A Delsarte–Yudin test of a set of 4 × 4 product states as a ground state of −r on ℂP³

N = 16 pure states of a system with 4 levels act as classical particles. Unit vectors x and y have the distance r = √(1 − |⟨x,y⟩|²). The energy E sums −r over all 120 pairs, and E₀ is its minimum. The candidate is the products of one each of a qubit's 4 tetrahedral states and a qubit's 4 tetrahedral states.

Bounds are rounded outwards (lower ones down, upper ones up). Unlike other decimals, differences from a bound (also as percentages) use its printed value.

Squared overlaps multiply. Within the factors they are 1 (×1), 1/3 (×3); 1 (×1), 1/3 (×3).

With t = |⟨x,y⟩|², a pair has f(t) = −(1 − t)^(1/2). The zonal polynomials of ℂP³ are P₁ = (4t − 1)/3, P₂ = (15t² − 10t + 1)/6, P₃ = (56t³ − 63t² + 18t − 1)/10, … Decimals are calculated from unrounded values, and then rounded.
t | partners n | f | P₁ | P₂ | P₃
1/9 | 9 | −0.942809 | −5/27 | 1/81 | 109/3645
1/3 | 6 | −0.816497 | 1/9 | −1/9 | 1/135
So E/N = ½ Σ n f = −6.69213. The candidate's structure factors S_k = 1 + Σ n P_k are S₁ = 0, S₂ = 4/9, S₃ = 532/405, so it's a 1-design. Any configuration's S_k are sums of squares, and for h = Σ c_k P_k,
2E/N = 16c₀ − h(1) + Σ n (f − h) + Σ_(k≥1) c_k S_k.
A bound needs h ≤ f and c₁, c₂, … ≥ 0.

Interpolating f at its own 1/9, 1/9, 1/3, 1/3 gives Newton coefficients −0.942809, 0.53033, 0.171342, 0.11928, and h = −0.857998 + 0.467799 P₁ + 0.0957061 P₂ + 0.0213 P₃. It proves E₀/N ≥ −6.7274, and misses the candidate by (c₂S₂ + c₃S₃)/2 ≈ 0.0353.

With S₁ = 0 the 15 partners have the mean t = 1/5, so Jensen's inequality suggests a tangent there. At t = 1/5, f = −0.894427 and f′ = 0.559017, so the tangent is h = −0.866476 + 0.419263 P₁. The slack f − h = (t − 1/5)² f⁽²⁾(ξ)/2 is nonnegative, like every derivative of f. Hence E₀/N ≥ (16c₀ − h(1))/2 ≈ (16 × (−0.866476) − (−0.44721))/2, and
−6.7083 ≤ E₀/N ≤ −6.6921.

These bounds differ by 0.0162, which is 6.1% of the 0.264 saved over random positions. Of the slack, 36.6% comes from t = 1/9 and 63.4% from t = 1/3. The candidate is not a ground state: numerical descent reaches a verified E/N ≤ −6.7082, which is below the candidate's E/N by 0.0161, or 99% of the gap. So −6.7083 ≤ E₀/N ≤ −6.7082.